Which orbitals give the best lower bound from a few operators: two C–N π bonds and one lone pair of the cation [CH+]=NN

The cation CH₃N₂⁺ (SMILES [CH+]=NN, with its heavy atoms numbered from the left). It lies in the yz plane. Bond lengths in Å: C–N2 1.15. We keep 6 electrons in 5 localized RHF/cc-pVDZ orbitals, and freeze the other 16. Filled in the mean field: 1 = πy(C–N2), 2 = πx(C–N2), 3 = px(N3). Empty: 4 = πy*(C–N2), 5 = πx*(C–N2).

Let a_p and b_p remove an up and a down electron from orbital p, and E_pq = a_p†a_q + b_p†b_q. Then H = Σ h_pq E_pq + ½ Σ (pq|rs) (E_pq E_rs − δ_qr E_ps) is defined by these rounded integrals, with h_pq = h_qp and (pq|rs) = (qp|rs) = (rs|pq). Any others are set to zero. That can drop small repulsion integrals, apart from their mean field, which we add to h. With that and the rounding, this H is only a model of the active space. Energies are in millihartree.
h11 = −3062, h22 = −2977, h33 = −2571, h44 = −2443, h55 = −2485, h14 = 285, h23 = −187, h25 = 328, h35 = 87
(11|11) = 579, (11|22) = 515, (11|33) = 323, (11|44) = 520, (11|55) = 490, (22|22) = 553, (22|33) = 309, (22|44) = 489, (22|55) = 521, (33|33) = 611, (33|44) = 287, (33|55) = 350, (44|44) = 552, (44|55) = 487, (55|55) = 523
(12|12) = 23, (13|13) = 2, (14|14) = 142, (15|15) = 15, (23|23) = 17, (24|24) = 15, (25|25) = 146, (34|34) = 2, (35|35) = 63, (45|45) = 20
(11|14) = −81, (11|23) = 15, (11|25) = −73, (11|35) = −53, (22|14) = −38, (22|23) = 4, (22|25) = −48, (22|35) = −69, (33|14) = −66, (33|23) = 34, (33|25) = −67, (33|35) = 107, (44|14) = 12, (44|23) = −9, (44|25) = 6, (44|35) = −65, (55|14) = −31, (55|23) = 4, (55|25) = −35, (55|35) = −52
(12|15) = −7, (12|24) = −2, (12|34) = −5, (12|45) = 18, (13|15) = −4, (13|24) = −4, (14|23) = −37, (14|25) = 115, (14|35) = −13, (15|24) = 14, (15|45) = −2, (23|25) = −46, (23|35) = 9, (24|45) = 3, (25|35) = −13, (34|45) = −6

E₀ is the lowest energy of this finite-basis H for 6 electrons with total spin 0. ⟨H⟩ is linear in the moments γ_pq = ⟨E_pq⟩ and Γ(pq|rs) = ⟨E_pq E_rs⟩ − δ_qr γ_ps, the spin-free one- and two-electron reduced density matrices (RDMs). As H is real, we can take the state to be real, with γ_pq = γ_qp and Γ(pq|rs) = Γ(rs|pq) = Γ(qp|sr). Minimizing ⟨H⟩ over all values of the moments that meet a chosen set of necessary conditions is a semidefinite program, and gives a lower bound (the variational 2-RDM method, or bootstrap).

Our operators are the excitations E_pq, the triplet excitations M_pq = √6 b_p†a_q, the singlet pairs S_pq = b_q a_p + b_p a_q, the triplet pairs T_pq = √6 a_q a_p, the hole pairs S† and T†, and c_p = √2 a_p and c†. The square roots only clear fractions. Averaging a state over all directions of its spin leaves γ and Γ unchanged, so we always do so, for trial states too. Then γ and Γ determine the averages of our operators' products. Normal ordering gives
⟨S_pq†S_rs⟩ = Γ(pr|qs) + Γ(ps|qr)
⟨T_pq†T_rs⟩ = Γ(pr|qs) − Γ(ps|qr)
For holes, add 2δ_pq w_rs + 2δ_rs w_pq − δ_ps w_rq − δ_rq w_ps to each Γ(pq|rs), where w = δ − γ.

The N-representability conditions that we impose are:
- Sum rules, two for the number of electrons and one for the total spin: Σ γ_pp = 6, Σ_r Γ(pq|rr) = 5γ_pq and Σ_r Γ(pr|rq) = −γ_pq.
- Box bounds: 0 ≤ γ_pp ≤ 2, 0 ≤ Γ(pp|qq) ≤ 4, and any other γ is within ±1 and Γ within ±2.
- ⟨A†A⟩ ≥ 0 for each single operator A above.
- The square O†O has ⟨O†O⟩ ≥ 0 for every real combination O of the operators in a chosen basis, so that their moment matrix ⟨A†B⟩ is positive semidefinite. It has a block for each type of operator, and the constant 1 counts as type E. Complete blocks give the P (S, T), Q (S†, T†) and G (E, M) conditions.

This H is small enough to diagonalize, so we do that first. To make a trial state, we take the main kets of the exact lowest state, and optimize and round their amplitudes. This trial state, which we don't normalize, gives an upper bound. In its kets, pq creates the singlet pair a_p†b_q† + a_q†b_p†, and pp creates a_p†b_p†.
ψ = 100|11 22 33⟩ − 12|11 33 55⟩ − 12|22 33 44⟩ − 6|14 25 33⟩ − 5|11 22 55⟩ + 4|14 22 33⟩ − 3|11 23 55⟩ + 3|33 44 55⟩ − 2|11 33 44⟩ + 2|12 33 45⟩ − |11 25 33⟩ + |14 22 35⟩ + |23 44 55⟩ + |25 33 44⟩
Its energy is U ≈ −11044.853, and its correlation energy, counted from its first ket, is 72. The orbitals hold 1.95, 1.95, 1.99, 0.05 and 0.06 electrons. By the gap we mean U minus the lower bound, and by a gain or loss a rise or fall of the lower bound. We also solve with complete blocks beforehand, and use that bound and E₀ to judge our progress and decide when to stop.

We start with these operators in the basis:
Complete blocks: E, M, S
The bound is then −11054.06.

A complete block is the same condition in any orbitals, but a few operators are not, and nor are the box bounds. We add up to 16 operators in these orbitals, and then start again in delocalized orbitals that span the same space. To set that budget, we made a first run in each set of orbitals, not shown here. Each could go past 16 operators while its gap was still large, but had to stop once it had 28 or more. They added 8 and 11 respectively. We took the smallest number, but at least 16. At each step we look for single operators or small groups that would rule out the current minimizer, and shortlist them, mainly by cheap estimates that use ψ. We try each candidate by solving again, and keep the one that raises the bound most per operator. Those that we show or work through are picked afterwards: the winner, and a sample that favours large gains and violations. Choices are made before rounding, and ties or very near ties are broken arbitrarily. Gains, losses and computed bounds follow from the rounded gaps, so a very small gain or loss shows as zero. Moments, matrix entries, weights and other diagnostics are each rounded from unrounded values, so they can disagree in the last digits, or show as zero when small. Numbers are computed in floating point unless they are called proved. Proved bounds are rounded outwards, and the windows between them come from the printed numbers, as do percentages. By the minimizer we mean the optimal moments, taken near their analytic centre if they aren't unique.

The dual solution is a certificate: it writes ⟨H⟩ as the bound plus nonnegative terms, such as weighted squares. A term's slack is its value in ψ, so the slacks add up to the gap and show where the bound, or ψ, falls short. In a tight certificate, an operator's square can therefore have a large weight only if the operator nearly annihilates ψ. A certificate's split into squares isn't unique, so squares that we quote in different places can come from different splits. If a square averages to −v at the minimizer, forcing it up to zero should raise the bound by about kv²/2, where k is its stiffness. A new operator often gains more than that, since it allows other squares too. One extra solve gives the stiffness of every square: 1/k = gᵀ(∇²Φ)⁻¹g, where g is the gradient of that average with respect to the independent moments, and Φ = −μ Σ log det is the interior-point solver's barrier, summed over the blocks and scalar inequalities, at the central path's point with μ = gap/200.

Step 1. The gap is 9.21. We try 18 candidates, and show 10.
Terms with most slack, taking at most one from each block: the square of E22 + 0.99 E44 − 0.94 E35 − 3.68 + … with weight 140 has 2.5; the square of S55 + 0.17 S44 + 0.16 S22 + 0.1 S25 + … with weight 40 has 0.9.
(a) The minimizer has Γ(33|33) = 1.95 (1.99 in ψ). For A = S33† and B = S25†,
⟨A†A⟩ = 4 − 4γ33 + 2Γ(33|33) = 0
⟨A†B⟩ = 2Γ(23|53) = 0.0120, ⟨B†B⟩ = 2 − γ22 − γ55 + Γ(22|55) + Γ(25|52) = 0.038
So O = A − 0.3B has ⟨O†O⟩ = −0.0038, against 0.014 in ψ.
Adding S25† and S33† would give the enlarged matrix the lowest eigenvalue −0.0035, whose eigenvector's square has stiffness 6100, which suggests a gain of 0.04. They gain 0.09.
(b) The minimizer has Γ(33|33) = 1.950 (1.99 in ψ), Γ(35|35) = −0.19 (−0.09 in ψ; coefficient 63 in ⟨H⟩, counting every term with this moment), γ33 = 1.975, γ55 = 0.08 and Γ(55|55) = 0.07. For O = S33† + 0.1 S55†,
⟨O†O⟩ = [4 − 4γ33 + 2Γ(33|33)] + 0.01[4 − 4γ55 + 2Γ(55|55)] + 0.4Γ(35|35) = 0.000 + 0.038 − 0.076 = −0.038, against 0.010 in ψ.
Adding S33† and S55† would give eigenvalue −0.037 and stiffness 3500, so we expect 2.4. They gain 2.67.
(c) The minimizer has γ55 = 0.079 (0.058 in ψ) and γ23 = 0.024 (0.013 in ψ; coefficient −374 in ⟨H⟩). For A = T25†, B = T35† and C = T14†,
⟨A†A⟩ = 6 − 3γ22 − 3γ55 + Γ(22|55) − Γ(25|52) = 0.003
⟨A†B⟩ = −3γ23 + Γ(23|55) − Γ(25|53) = −0.015, ⟨B†B⟩ = 6 − 3γ33 − 3γ55 + Γ(33|55) − Γ(35|53) = 0
⟨A†C⟩ = Γ(12|45) − Γ(15|42) = −0.010, ⟨B†C⟩ = Γ(13|45) − Γ(15|43) = −0.002, ⟨C†C⟩ = 6 − 3γ11 − 3γ44 + Γ(11|44) − Γ(14|41) = 0
So O = A + 0.9B + 0.7C has ⟨O†O⟩ = −0.041, against 0.0025 in ψ.
Adding T14†, T25† and T35† would give eigenvalue −0.017 and stiffness 3600, so we expect 0.52. They gain 0.87.
Gains from other candidates: S11† and S44† → 0.38; S22†, S33† and S55† → 3.30; S22† and S55† → 0.37; S23† and S33† → 0.06; S25†, S33† and S55† → 3.20; T14† and T25† → 0.28; T14† and T35† → 0.00.
We keep S33† and S55†. To see why S33† and S55† go together, note that S33†|11 22 55⟩ = S55†|11 22 33⟩. These kets have amplitudes −5 and 100 in ψ, so they cancel in S33† + 0.05 S55†. Its square averages to 0.00017 in ψ, against 0.0094 for S33† alone. The new certificate has S55† in the square of S33† + 0.07 S55†, with weight 146, and its cross terms with S55† supply 39 of the coefficient 63 of Γ(35|35) in ⟨H⟩.

Step 2. The gap is 6.54. We try 15 candidates, and show 9.
Terms with most slack: the square of E25 + 0.97 E14 + 0.28 E44 − 0.29 + … with weight 193 has 1.8.
(a) The minimizer has Γ(33|33) = 1.966 (1.991 in ψ). For A = S33†, B = S14† and C = S55†,
⟨A†A⟩ = 4 − 4γ33 + 2Γ(33|33) = 0.0170
⟨A†B⟩ = 2Γ(13|43) = 0.0094, ⟨B†B⟩ = 2 − γ11 − γ44 + Γ(11|44) + Γ(14|41) = 0.043
⟨A†C⟩ = 2Γ(35|35) = −0.255, ⟨B†C⟩ = 2Γ(15|45) = −0.007, ⟨C†C⟩ = 4 − 4γ55 + 2Γ(55|55) = 3.82
So O = A − 0.2B + 0.07C has ⟨O†O⟩ = −0.0018, against 0.0036 in ψ.
Adding S14† would give eigenvalue −0.0017 and stiffness 1400, so we expect less than 0.01. It gains 0.01.
(b) The minimizer has Γ(33|33) = 1.966 (1.991 in ψ) and Γ(33|35) = −0.007 (0.001 in ψ; coefficient 214 in ⟨H⟩). For A = S35† and B = S33†,
⟨A†A⟩ = 2 − γ33 − γ55 + Γ(33|55) + Γ(35|53) = 0.000
⟨A†B⟩ = −2γ35 + 2Γ(33|35) = −0.023, ⟨B†B⟩ = 4 − 4γ33 + 2Γ(33|33) = 0.017
So O = A + 0.7B has ⟨O†O⟩ = −0.024, against 0.0054 in ψ.
Adding S35† would give eigenvalue −0.023 and stiffness 6200, so we expect 1.6. It gains 1.54.
Gains from other candidates: S11† → 0.04; S11†, S22† and S44† → 1.20; S11† and S44† → 0.45; S22† → 0.63; S25† → 0.53; T14† and T25† → 0.35; T14†, T25† and T35† → 1.07.
We keep S35†, which puts a singlet pair into px(N3) and πx*(C–N2). Since S35† puts an electron into the nearly full px(N3), it nearly annihilates ψ, and its square averages to only 0.0008 there. The new certificate has S35† in the square of S33† + 0.42 S35† + 0.06 S55†, with weight 186.

Step 3. The gap is 5.00. We try 14 candidates, and show 6.
Slack in each block or other part of the certificate, leaving out any that rounds to zero: single operators 0.1, E 3.6, M 0.6, S 0.6, S† 0.1.
add | lowest eigenvector of the enlarged matrix | eigenvalue −v | eigenvector's square in ψ | k | kv²/2 | gain
S11† | S33† + 0.3 S11† + 0.07 S55† + 0.06 S35† | −0.0060 | 0.0066 | 920 | 0.02 | 0.03
S11†, S22†, S44† | 0.7 S22† + 0.6 S11† + 0.3 S33† + 0.1 S55† + … | −0.062 | 0.010 | 240 | 0.46 | 0.62
S22† | 0.8 S22† + 0.5 S33† + 0.1 S55† + 0.09 S35† | −0.017 | 0.0032 | 940 | 0.14 | 0.21
S25† | 0.9 S35† + 0.4 S33† + 0.2 S25† + … | −0.0025 | 0.00087 | 21000 | 0.07 | 0.13
T14†, T25† | 0.8 T14† + 0.6 T25† | −0.0066 | 0.00093 | 8200 | 0.18 | 0.28
T25†, T35† | 0.8 T35† + 0.6 T25† | −0.0034 | 0.0014 | 7600 | 0.04 | 0.07
We keep S22†, which puts a singlet pair into πx(C–N2). Note that S22†|11 33 55⟩ = S55†|11 22 33⟩. These kets have amplitudes −12 and 100 in ψ, so they cancel in S22† + 0.12 S55†. Its square averages to 0.0026 in ψ, against 0.059 for S22† alone. The new certificate has S22† in the square of S22† + 0.84 S35† + 0.52 S33† + 0.17 S55†, with weight 18.

Step 4. The gap is 4.79. We try 12 candidates, and show 8.
Terms with most slack: the square of E25 + 0.98 E14 + 0.27 E52 + 0.27 E41 + … with weight 190 has 1.6; the square of S55 + 0.44 S44 + 0.16 S22 + 0.13 S35 + … with weight 21 has 0.35.
(a) The minimizer has γ44 = 0.064 (0.053 in ψ) and Γ(12|45) = −0.018 (−0.004 in ψ; coefficient 36 in ⟨H⟩). For A = T14† and B = T25†,
⟨A†A⟩ = 6 − 3γ11 − 3γ44 + Γ(11|44) − Γ(14|41) = 0
⟨A†B⟩ = Γ(12|45) − Γ(15|42) = −0.010, ⟨B†B⟩ = 6 − 3γ22 − 3γ55 + Γ(22|55) − Γ(25|52) = 0.003
So O = A + 0.9B has ⟨O†O⟩ = −0.016, against 0.0019 in ψ.
Adding T14† and T25† would give eigenvalue −0.0090 and stiffness 7800, so we expect 0.32. They gain 0.35.
(b) The minimizer has Γ(15|15) = −0.08 (0.00 in ψ; coefficient 15 in ⟨H⟩) and Γ(24|24) = −0.09 (−0.04 in ψ; coefficient 15 in ⟨H⟩). For A = S11†, B = S22†, C = S44† and D = S55†,
⟨A†A⟩ = 4 − 4γ11 + 2Γ(11|11) = 0.070
⟨A†B⟩ = 2Γ(12|12) = 0.019, ⟨B†B⟩ = 4 − 4γ22 + 2Γ(22|22) = 0.074
⟨A†C⟩ = 2Γ(14|14) = −0.53, ⟨B†C⟩ = 2Γ(24|24) = −0.19, ⟨C†C⟩ = 4 − 4γ44 + 2Γ(44|44) = 3.83
⟨A†D⟩ = 2Γ(15|15) = −0.16, ⟨B†D⟩ = 2Γ(25|25) = −0.53, ⟨C†D⟩ = 2Γ(45|45) = 0.05, ⟨D†D⟩ = 4 − 4γ55 + 2Γ(55|55) = 3.83
So O = A + B + 0.2C + 0.2D has ⟨O†O⟩ = −0.072, against 0.039 in ψ.
Adding S11† and S44† would give eigenvalue −0.042 and stiffness 290, so we expect 0.26. They gain 0.41, and separately they gain 0.02 and 0.16.
Gains from other candidates: S14† → 0.01; S25† → 0.09; S44† → 0.16; T14, T25 and T35 → 0.02; T14† and T35† → 0.01; T25† and T35† → 0.01.
We keep S11† and S44†. Note that S11†|22 33 44⟩ = S44†|11 22 33⟩. These kets have amplitudes −12 and 100 in ψ, so they cancel in S11† + 0.12 S44†. Its square averages to 0.0019 in ψ, against 0.059 for S11† alone. The new certificate has S44† in the square of S22† + 0.61 S11† + 0.42 S35† + 0.12 S44† + …, with weight 15, and its cross terms with S44† supply 6.9 of the coefficient 15 of Γ(24|24) in ⟨H⟩.

Step 5. The gap is 4.38. We try 11 candidates, and show 7.
(a) The minimizer has γ55 = 0.068 (0.058 in ψ) and Γ(35|53) = −0.058 (−0.050 in ψ; coefficient 63 in ⟨H⟩). For A = S35† and B = S25†,
⟨A†A⟩ = 2 − γ33 − γ55 + Γ(33|55) + Γ(35|53) = 0.0011
⟨A†B⟩ = −γ23 + Γ(23|55) + Γ(25|53) = −0.0084, ⟨B†B⟩ = 2 − γ22 − γ55 + Γ(22|55) + Γ(25|52) = 0.038
So O = A + 0.2B has ⟨O†O⟩ = −0.00074, against 0.00018 in ψ.
Adding S25† would give eigenvalue −0.0011 and stiffness 43000, so we expect 0.03. It gains 0.09.
(b) The minimizer has γ44 = 0.063 (0.053 in ψ) and γ55 = 0.068 (0.058 in ψ). For A = T14† and B = T25†,
⟨A†A⟩ = 6 − 3γ11 − 3γ44 + Γ(11|44) − Γ(14|41) = 0
⟨A†B⟩ = Γ(12|45) − Γ(15|42) = −0.013, ⟨B†B⟩ = 6 − 3γ22 − 3γ55 + Γ(22|55) − Γ(25|52) = 0.002
So O = A + 0.9B has ⟨O†O⟩ = −0.022, against 0.0019 in ψ.
Adding T14† and T25† would give eigenvalue −0.011 and stiffness 11000, so we expect 0.67. They gain 0.73.
Gains from other candidates: S14† → 0.04; S23† → 0.06; T14, T25 and T35 → 0.11; T14† and T35† → 0.05; T25† and T35† → 0.02.
We keep T14† and T25†. Since T25† puts an electron into the nearly full πx(C–N2), it nearly annihilates ψ, and its square averages to only 0.0045 there. The new certificate has T25† in the square of T14† + 0.64 T25†, with weight 72.

With 8 operators added, the bound is −11048.50 and the gap is 3.65. We stop here, because little is left to gain in this way.

The sum-of-squares certificate for the conditions that we chose, rounded to rational numbers and verified in exact arithmetic, proves E₀ ≥ −11048.51. These are some of its main squares:
weight | operator | slack
257 | E25 + 0.5 E14 + 0.2 E41 + 0.2 E52 + … | 1.33
187 | E14 + 0.15 E52 + 0.13 E55 + 0.12 E41 + … | 0.63
65 | M22 + 0.89 M55 + 0.86 M44 + 0.86 M11 + … | 0.06
Note that E25|14 25 33⟩ = 2 E41|11 22 33⟩ and E25|12 33 45⟩ = −E41|11 22 33⟩. In ψ, |14 25 33⟩, |12 33 45⟩ and |11 22 33⟩ have amplitudes −6, 2 and 100, so they cancel in E25 + 0.14 E41. Its square averages to 0.031 in ψ, against 0.069 for E25 alone.

With the trial state, we have proved −11048.51 ≤ E₀ ≤ −11044.85, a window of 3.66, or 5.1% of ψ's correlation energy. Our earlier diagonalization gave E₀ ≈ −11045.64, so the lower bound is off by 2.87 and the upper by 0.79.

Now take delocalized orbitals. In terms of the first set of orbitals χ, they are:
1 = πx(C–N2) + px(N3) ≈ 0.83χ2 + 0.55χ3
2 = πy(C–N2) ≈ χ1
3 = πx(C–N2) − px(N3) ≈ 0.55χ2 − 0.83χ3
4 = πy*(C–N2) ≈ χ4
5 = πx*(C–N2) ≈ χ5
The integrals are rounded afresh, so E₀ may change a little:
h11 = −3024, h22 = −3062, h33 = −2524, h44 = −2443, h55 = −2485, h13 = −115, h15 = 321, h24 = 285, h35 = 109
(11|11) = 494, (11|22) = 470, (11|33) = 421, (11|44) = 419, (11|55) = 472, (22|22) = 579, (22|33) = 368, (22|44) = 520, (22|55) = 490, (33|33) = 447, (33|44) = 357, (33|55) = 398, (44|44) = 552, (44|55) = 487, (55|55) = 523
(12|12) = 18, (13|13) = 129, (14|14) = 10, (15|15) = 109, (23|23) = 7, (24|24) = 142, (25|25) = 15, (34|34) = 7, (35|35) = 100, (45|45) = 20
(11|13) = 12, (11|15) = −83, (11|24) = −80, (11|35) = −47, (22|13) = 83, (22|15) = −90, (22|24) = −81, (22|35) = 4, (33|13) = −53, (33|15) = 9, (33|24) = −23, (33|35) = −48, (44|13) = 97, (44|15) = −31, (44|24) = 12, (44|35) = 57, (55|13) = 77, (55|15) = −58, (55|24) = −31, (55|35) = 23
(12|14) = −6, (12|23) = 9, (12|25) = −8, (12|34) = 2, (12|45) = 15, (13|15) = −25, (13|24) = 27, (13|35) = 85, (14|25) = 12, (14|34) = 6, (15|24) = 89, (15|35) = 43, (23|34) = 4, (23|45) = 10, (24|35) = 75, (25|34) = 8, (25|45) = −2, (34|45) = 7

As before, we first diagonalize H, solve with complete blocks, and make a trial state:
ψ = 500|11 22 33⟩ − 60|11 33 44⟩ − 50|11 22 55⟩ − 37|22 33 55⟩ + 24|13 22 55⟩ − 21|11 24 35⟩ − 21|15 24 33⟩ + 16|11 24 33⟩ + 11|11 44 55⟩ + 9|11 23 45⟩ + 9|12 33 45⟩ − 8|11 33 55⟩ − 8|13 44 55⟩ + 8|33 44 55⟩ − 7|11 22 35⟩ + 5|15 33 44⟩ + 4|11 35 44⟩ + 3|13 22 44⟩
Its energy is U ≈ −11044.419, and its correlation energy, counted from its first ket, is 72. The orbitals hold 1.97, 1.95, 1.96, 0.05 and 0.06 electrons, each rounded separately.

With the same starting basis, the bound is −11053.17.

Step 1. The gap is 8.75. We try 12 candidates, and show 6.
Slack by part: single operators 0.2, E 5.9, M 1.9, S 0.8.
Terms with most slack: the square of E35 + 0.81 E13 + 0.48 E44 − 0.46 E15 + … with weight 117 has 2.5; the square of M15 − 0.87 M35 + 0.49 M33 + 0.46 M31 + … with weight 24 has 1.0.
(a) The minimizer has Γ(13|13) = −0.008 (0.015 in ψ; coefficient 129 in ⟨H⟩), Γ(33|33) = 1.915 (1.948 in ψ), Γ(35|35) = −0.27 (−0.19 in ψ; coefficient 100 in ⟨H⟩), γ11 = 1.966, γ33 = 1.944, γ55 = 0.08, Γ(11|11) = 1.940, Γ(15|15) = −0.20 and Γ(55|55) = 0.07. For O = S11† + S33† + 0.2 S55†,
⟨O†O⟩ = [4 − 4γ11 + 2Γ(11|11)] + [4 − 4γ33 + 2Γ(33|33)] + 0.04[4 − 4γ55 + 2Γ(55|55)] + 4Γ(13|13) + 0.8Γ(15|15) + 0.8Γ(35|35) = 0.016 + 0.054 + 0.153 − 0.032 − 0.160 − 0.216 = −0.185, against 0.004 in ψ.
Adding S11†, S33† and S55† would give eigenvalue −0.092 and stiffness 350, so we expect 1.5. They gain 2.41.
(b) The minimizer has Γ(22|22) = 1.901 (1.923 in ψ) and Γ(24|24) = −0.270 (−0.236 in ψ; coefficient 142 in ⟨H⟩). For A = S22† and B = S44†,
⟨A†A⟩ = 4 − 4γ22 + 2Γ(22|22) = 0.050
⟨A†B⟩ = 2Γ(24|24) = −0.54, ⟨B†B⟩ = 4 − 4γ44 + 2Γ(44|44) = 3.80
So O = A + 0.14B has ⟨O†O⟩ = −0.027, against 0.0045 in ψ.
Adding S22† and S44† would give eigenvalue −0.026 and stiffness 1600, so we expect 0.54. They gain 0.48.
(c) The minimizer has γ44 = 0.073 (0.054 in ψ) and γ55 = 0.079 (0.063 in ψ). For A = T24†, B = T15† and C = T35†,
⟨A†A⟩ = 6 − 3γ22 − 3γ44 + Γ(22|44) − Γ(24|42) = 0
⟨A†B⟩ = Γ(12|54) − Γ(14|52) = −0.009, ⟨B†B⟩ = 6 − 3γ11 − 3γ55 + Γ(11|55) − Γ(15|51) = 0
⟨A†C⟩ = Γ(23|45) − Γ(25|43) = −0.006, ⟨B†C⟩ = −3γ13 + Γ(13|55) − Γ(15|53) = 0.001, ⟨C†C⟩ = 6 − 3γ33 − 3γ55 + Γ(33|55) − Γ(35|53) = 0.01
So O = A + 0.9B + 0.3C has ⟨O†O⟩ = −0.018, against 0.0026 in ψ.
Adding T15†, T24† and T35† would give eigenvalue −0.0095 and stiffness 5000, so we expect 0.23. They gain 0.42.
Gains from other candidates: S11†, S22† and S44† → 0.50; S11† and S55† → 0.49; T15† and T24† → 0.20.
We keep S11†, S33† and S55†. Note that S33†|11 22 55⟩ = S55†|11 22 33⟩. These kets have amplitudes −50 and 500 in ψ, so they cancel in S33† + 0.1 S55†. Its square averages to 0.00046 in ψ, against 0.040 for S33† alone. The new certificate has S55† in the square of S33† + 0.75 S11† + 0.19 S55†, with weight 36, and its cross terms with S55† supply 28 of the coefficient 100 of Γ(35|35) in ⟨H⟩.

Step 2. The gap is 6.34. We try 15 candidates, and show 9.
Terms with most slack: the square of E24 + 0.73 E15 + 0.65 E35 − 0.31 + … with weight 188 has 1.4; the square of M33 − 0.74 M15 + 0.53 M55 + 0.45 M44 + … with weight 54 has 0.5; the square of S44 + 0.88 S55 + 0.21 S24 + 0.17 S22 + … with weight 8.8 has 0.29.
(a) The minimizer has Γ(11|33) = 3.84 (3.88 in ψ) and Γ(13|33) = −0.012 (−0.018 in ψ; coefficient −106 in ⟨H⟩). For A = S13† and B = S33†,
⟨A†A⟩ = 2 − γ11 − γ33 + Γ(11|33) + Γ(13|31) = 0.005
⟨A†B⟩ = −2γ13 + 2Γ(13|33) = 0.034, ⟨B†B⟩ = 4 − 4γ33 + 2Γ(33|33) = 0.061
So O = A − 0.5B has ⟨O†O⟩ = −0.014, against 0.0002 in ψ.
Adding S13† would give eigenvalue −0.013 and stiffness 4800, so we expect 0.41. It gains 0.96.
(b) The minimizer has Γ(33|33) = 1.931 (1.948 in ψ) and Γ(35|35) = −0.23 (−0.19 in ψ; coefficient 100 in ⟨H⟩). For A = S33†, B = S11†, C = S22† and D = S55†,
⟨A†A⟩ = 4 − 4γ33 + 2Γ(33|33) = 0.0609
⟨A†B⟩ = 2Γ(13|13) = 0.0372, ⟨B†B⟩ = 4 − 4γ11 + 2Γ(11|11) = 0.0372
⟨A†C⟩ = 2Γ(23|23) = 0.0101, ⟨B†C⟩ = 2Γ(12|12) = 0.0028, ⟨C†C⟩ = 4 − 4γ22 + 2Γ(22|22) = 0.056
⟨A†D⟩ = 2Γ(35|35) = −0.467, ⟨B†D⟩ = 2Γ(15|15) = −0.342, ⟨C†D⟩ = 2Γ(25|25) = −0.152, ⟨D†D⟩ = 4 − 4γ55 + 2Γ(55|55) = 3.81
So O = A + 0.9B + 0.3C + 0.2D has ⟨O†O⟩ = −0.0052, against 0.0093 in ψ.
Adding S22† would give eigenvalue −0.0033 and stiffness 1200, so we expect 0.01. It gains 0.02.
(c) The minimizer has γ44 = 0.069 (0.054 in ψ) and γ55 = 0.075 (0.063 in ψ). For A = T15† and B = T24†,
⟨A†A⟩ = 6 − 3γ11 − 3γ55 + Γ(11|55) − Γ(15|51) = 0
⟨A†B⟩ = Γ(12|54) − Γ(14|52) = −0.010, ⟨B†B⟩ = 6 − 3γ22 − 3γ44 + Γ(22|44) − Γ(24|42) = 0
So O = A + B has ⟨O†O⟩ = −0.020, against 0.0027 in ψ.
Adding T15† and T24† would give eigenvalue −0.010 and stiffness 6000, so we expect 0.30. They gain 0.37.
Gains from other candidates: S22† and S44† → 0.53; S24† → 0.02; T12† and T23† → 0.00; T13† and T15† → 0.06; T13†, T15† and T24† → 0.40; T24† and T35† → 0.08.
We keep S13†, which puts a singlet pair into πx(C–N2) + px(N3) and πx(C–N2) − px(N3). The new certificate has S13† in the square of S13† − 0.74 S33† − 0.24 S11† − 0.05 S55†, with weight 120.

Step 3. The gap is 5.38. We try 13 candidates, and show 7.
Slack by part: single operators 0.4, E 3.2, M 1.4, S 0.3, S† 0.1.
(a) The minimizer has γ55 = 0.073 (0.063 in ψ) and γ13 = −0.0312 (−0.0277 in ψ; coefficient −230 in ⟨H⟩). For A = T15† and B = T35†,
⟨A†A⟩ = 6 − 3γ11 − 3γ55 + Γ(11|55) − Γ(15|51) = 0
⟨A†B⟩ = −3γ13 + Γ(13|55) − Γ(15|53) = 0.0083, ⟨B†B⟩ = 6 − 3γ33 − 3γ55 + Γ(33|55) − Γ(35|53) = 0.005
So O = A − 0.7B has ⟨O†O⟩ = −0.0092, against 0.00047 in ψ.
Adding T15† and T35† would give eigenvalue −0.0062 and stiffness 6200, so we expect 0.12. They gain 0.21.
(b) The minimizer has γ44 = 0.067 (0.054 in ψ) and γ55 = 0.073 (0.063 in ψ). For A = T15† and B = T24†,
⟨A†A⟩ = 6 − 3γ11 − 3γ55 + Γ(11|55) − Γ(15|51) = 0
⟨A†B⟩ = Γ(12|54) − Γ(14|52) = −0.010, ⟨B†B⟩ = 6 − 3γ22 − 3γ44 + Γ(22|44) − Γ(24|42) = 0
So O = A + B has ⟨O†O⟩ = −0.020, against 0.0027 in ψ.
Adding T15† and T24† would give eigenvalue −0.010 and stiffness 7300, so we expect 0.37. They gain 0.36.
Gains from other candidates: S22† and S44† → 0.63; S24† and S35† → 0.69; S35† → 0.67; T13† and T15† → 0.10; T24† and T35† → 0.09.
We keep S35†, which puts a singlet pair into πx(C–N2) − px(N3) and πx*(C–N2).

Step 4. The gap is 4.71. We try 15 candidates, and show 7.
Terms with most slack: the square of E24 + 0.79 E15 + 0.64 E35 − 0.61 + … with weight 183 has 1.4; the square of M12 + 0.98 M54 + 0.9 M45 + 0.64 M23 + … with weight 5.1 has 0.43; the square of T24† with weight 58 has 0.30.
add | eigenvector | −v | in ψ | k | kv²/2 | gain
S15† | 0.6 S15† − 0.6 S35† + 0.4 S33† + 0.3 S11† + … | −0.0059 | 0.00020 | 16000 | 0.28 | 0.44
S22†, S44† | 0.7 S22† + 0.5 S33† + 0.4 S11† + 0.1 S44† + … | −0.049 | 0.010 | 250 | 0.30 | 0.54
S24† | 0.7 S11† − 0.5 S35† − 0.3 S13† − 0.3 S24† + … | −0.0039 | 0.0071 | 1700 | 0.01 | 0.02
S44† | 0.6 S33† + 0.6 S11† + 0.4 S13† + 0.05 S44† + … | −0.0086 | 0.0094 | 4500 | 0.17 | 0.23
T13†, T15†, T24† | 0.7 T24† + 0.7 T15† + 0.2 T13† | −0.0094 | 0.0013 | 7400 | 0.33 | 0.34
T13†, T24† | 0.9 T24† + 0.3 T13† | −0.0012 | 0.0045 | 5500 | <0.01 | 0.01
T15†, T24† | 0.7 T15† + 0.7 T24† | −0.0086 | 0.0013 | 9600 | 0.36 | 0.33
We keep S15†, which puts a singlet pair into πx(C–N2) + px(N3) and πx*(C–N2). The operator S15† − 0.8 S35† puts an electron into the combination of orbitals φ1 − 0.8φ3 (where φ_p is orbital p), which already holds 2.00 electrons. So its square averages to only 0.0014 in ψ, against 0.020 for S15† alone. The new certificate has S15† in the square of S35† − 0.94 S15† + 0.67 S13† − 0.55 S33† + …, with weight 92, and its cross terms with S15† supply 114 of the coefficient 218 of γ35 in ⟨H⟩.

In tables, O combines the new operators, and perhaps some already in the basis, so that its square has a negative average at the minimizer.

Steps 5 and 6, showing only what we keep:
step | gap | add | O | ⟨O†O⟩ | in ψ | gain
5 | 4.27 | S22†, S44† | S22† + 0.9 S33† + 0.2 S44† + 0.1 S55† | −0.051 | 0.026 | 0.40
6 | 3.87 | T15†, T24†, T35† | T24† + 0.7 T35† + 0.6 T15† | −0.022 | 0.0026 | 0.79

With 11 operators added, the bound is −11047.50 and the gap is 3.08. We stop here, because little is left to gain in this way.

The sum-of-squares certificate for the conditions that we chose, rounded to rational numbers and verified in exact arithmetic, proves E₀ ≥ −11047.50. These are some of its main squares:
weight | operator | slack
251 | E24 + 0.41 E15 + 0.31 E35 + 0.19 E42 + … | 1.08
147 | E15 + 0.47 E35 + 0.28 E44 − 0.62 + … | 0.58
23 | M24 + 0.95 M35 + 0.19 M22 − 0.14 M42 + … | 0.10

With the trial state, we have proved −11047.50 ≤ E₀ ≤ −11044.41, a window of 3.09, or 4.3% of ψ's correlation energy. Our earlier diagonalization gave E₀ ≈ −11044.82, so the lower bound is off by 2.68 and the upper by 0.41.

Each set of orbitals has its own trial state, and complete blocks would leave them gaps of 3.36 and 2.976. So to compare them, we give how far each gap is above that:
operators added, at most | localized orbitals | delocalized orbitals
0 | 5.85 | 5.77
2 | 3.18 | 5.77
4 | 1.43 | 2.40
7 | 1.02 | 1.29
9 | 0.29 | 0.89
11 | 0.29 | 0.10
The search in localized orbitals stopped at 8 operators, so its column can't improve beyond that.